Closed walks for free fermions on an infinite decorated chain of four sites per cell

Each site has one fermion mode, and the number of particles is free. H is the sum of h over all shifts of the site numbers by multiples of 4. Enclose the ground-state energy per cell, e₀, for
  (a) h = (−c₁†c₄ − c₁†c₆ − c₂†c₄ − c₂†c₇ − c₃†c₄ − c₃†c₅ − c₃†c₇ − c₄†c₇ + h.c.) − c₁†c₁ + c₂†c₂ + c₃†c₃ + c₄†c₄
  (b) h = (c₁†c₄ − c₁†c₆ + c₂†c₄ − 2c₂†c₇ − c₃†c₄ + c₃†c₅ + c₃†c₇ − c₄†c₇ + h.c.)
  (c) h = (−2c₁†c₄ − 2c₁†c₆ − c₂†c₄ − c₂†c₇ − c₃†c₄ − c₃†c₅ − c₃†c₇ − 2c₄†c₇ + h.c.) + c₃†c₃ + 2c₄†c₄

Bounds, including intermediate ones, are rounded outwards (lower ones down, upper ones up). Percentages come from the rounded numbers as printed.

(a) Let T be the one-particle matrix, with traces per cell. Filling its negative levels gives e₀ = (tr T − S)/2, with S = tr |T|. S is bounded through the traces of powers of T, which are sums over closed walks. Here tr T = 2. Applied to each site's unit vector, T, T² and T³ give the nonzero amplitudes (with × marking repeats)
  site 1: {−1 ×4}, {1 ×8, 2, 4}, {−10, −8, −6, −4 ×2, −3 ×3, −1 ×13}
  site 2: {−1 ×3, 1}, {−1 ×2, 1 ×6, 2, 4}, {−9, −7, −6, −5, −3 ×3, −2, −1 ×8, 1 ×3, 3, 6}
  site 3: {−1 ×6, 1}, {−1 ×4, 1 ×8, 2 ×3, 7}, {−13 ×2, −11, −10, −9, −6, −5, −4, −3, −2 ×2, −1 ×7, 1 ×2, 2, 3, 11}
  site 4: {−1 ×4, 1}, {−1 ×2, 1 ×8, 2, 5}, {−11, −8, −7, −6, −3, −2 ×5, −1 ×10, 1, 2, 7}
Their squared norms add up to tr T² = 4 + 4 + 7 + 5 = 20, tr T⁴ = 28 + 28 + 73 + 39 = 168 and tr T⁶ = 272 + 278 + 877 + 363 = 1790. By Hölder's inequality, √((tr T²)³/tr T⁴) ≤ S ≤ √(n tr T²) for n sites. That is √(20³/168) ≤ S ≤ √(4·20), or 6.9006 ≤ S ≤ 8.9443.

By the rows' sums of absolute values, every level has a size x between 0 and 7. Sum over the levels a polynomial that is nonnegative there, and whose only odd power is x:
  (x − 2)²(7 − x)(x + 11) = −x⁴ + 89x² − 324x + 308, so S ≤ (−168 + 89·20 + 308·4)/324 = 79/9 ≤ 8.7778
  (x² − 5x + 5)²(x² + 10x + 30) = x⁶ − 35x⁴ + 575x² − 1250x + 750, so S ≤ (1790 − 35·168 + 575·20 + 750·4)/1250 = 8.328
  x(x − 3)²(7 − x)(13x² + 169x + 600) = −13x⁶ + 934x⁴ − 19953x² + 37800x, so S ≥ (13·1790 − 934·168 + 19953·20)/37800 ≥ 7.0216
Finally, e₀ = (2 − S)/2.

Hence −3.164 ≤ e₀ ≤ −2.5108, a gap of 19% of the upper bound's depth below the spectrum's mean (at 1). A grid of wavevectors gives −2.983 (uncertified).

(b) Here tr T = 0. Applied to each site's unit vector, T, T² and T³ give the nonzero amplitudes
  site 1: {−1, 1 ×2}, {−2, −1 ×4, 1 ×2, 2, 3}, {−8, −3, −2 ×2, −1 ×8, 1 ×3, 2 ×4, 5, 10}
  site 2: {−2, −1, 1}, {−3, −2 ×2, −1 ×3, 1, 2 ×2, 6}, {−23, −8, −3, −2 ×4, −1 ×3, 1 ×2, 2 ×3, 3 ×2, 4, 5 ×2, 11}
  site 3: {−2, −1 ×2, 1 ×3}, {−3 ×2, −2, −1 ×5, 1 ×5, 2, 9}, {−23, −13, −12, −3, −2 ×5, −1 ×3, 1 ×5, 2, 3 ×2, 8, 10, 18 ×2}
  site 4: {−1 ×2, 1 ×2}, {−3, −1 ×6, 1 ×2, 2 ×2, 4}, {−13, −12, −3, −2 ×3, −1 ×4, 1 ×2, 2 ×2, 3 ×2, 5, 6, 11}
So tr T² = 3 + 6 + 9 + 4 = 22, tr T⁴ = 23 + 65 + 117 + 41 = 246 and tr T⁶ = 233 + 840 + 1713 + 548 = 3334. By Hölder's inequality, √(22³/246) ≤ S ≤ √(4·22), or 6.5790 ≤ S ≤ 9.3809.

Now x ≤ 7:
  (x − 2)²(7 − x)(x + 11) = −x⁴ + 89x² − 324x + 308, so S ≤ (−246 + 89·22 + 308·4)/324 = 736/81 ≤ 9.0865
  (x² − 5x + 5)²(x² + 10x + 30) = x⁶ − 35x⁴ + 575x² − 1250x + 750, so S ≤ (3334 − 35·246 + 575·22 + 750·4)/1250 = 8.2992
  x(x − 3)²(7 − x)(13x² + 169x + 600) = −13x⁶ + 934x⁴ − 19953x² + 37800x, so S ≥ (13·3334 − 934·246 + 19953·22)/37800 ≥ 6.6810
Finally, e₀ = −S/2.

Hence −4.1496 ≤ e₀ ≤ −3.3405, a gap of 24% of the upper bound's depth below the spectrum's mean (at 0). A grid of wavevectors gives −3.924.

(c) Here tr T = 3. Applied to each site's unit vector, T, T² and T³ give the nonzero amplitudes
  site 1: {−2 ×2, −1}, {−4, −1, 1 ×3, 2 ×4, 3, 4, 9}, {−39, −22, −20, −7 ×2, −6, −4 ×4, −3, −2 ×5, −1 ×3, 2, 3, 4, 9}
  site 2: {−2, −1 ×2}, {1 ×4, 2 ×3, 4, 6}, {−22, −14, −10 ×2, −7, −6 ×2, −4 ×2, −3, −2 ×5, −1 ×5, 2, 4}
  site 3: {−2, −1 ×5, 1}, {−4, −1 ×2, 1 ×5, 2 ×4, 3 ×2, 4, 10}, {−37, −20 ×2, −15 ×2, −10 ×2, −7, −6, −5 ×3, −3 ×2, −2 ×5, −1 ×2, 2 ×2, 3, 6, 19}
  site 4: {−2 ×2, −1 ×2, 2}, {−4 ×2, −1, 1 ×2, 2 ×5, 3, 4, 14}, {−39, −37, −20, −14, −6 ×2, −5, −4 ×2, −3 ×2, −2 ×7, −1, 4 ×2, 6, 45}
So tr T² = 9 + 6 + 10 + 14 = 39, tr T⁴ = 142 + 68 + 173 + 276 = 659 and tr T⁶ = 2745 + 1087 + 3433 + 5755 = 13020. By Hölder's inequality, √(39³/659) ≤ S ≤ √(4·39), or 9.4875 ≤ S ≤ 12.4900.

Now x ≤ 8:
  (x − 3)²(8 − x)(x + 14) = −x⁴ + 139x² − 726x + 1008, so S ≤ (−659 + 139·39 + 1008·4)/726 = 4397/363 ≤ 12.1130
  (x² − 6x + 7)²(x² + 12x + 43) = x⁶ − 51x⁴ + 1191x² − 3024x + 2107, so S ≤ (13020 − 51·659 + 1191·39 + 2107·4)/3024 = 2143/189 ≤ 11.3387
  x(x − 4)²(8 − x)(x² + 16x + 72) = −x⁶ + 104x⁴ − 3712x² + 9216x, so S ≥ (13020 − 104·659 + 3712·39)/9216 ≥ 9.6844
Finally, e₀ = (3 − S)/2.

Hence −4.1694 ≤ e₀ ≤ −3.3422, a gap of 17% of the upper bound's depth below the spectrum's mean (at 3/2). A grid of wavevectors gives −3.977.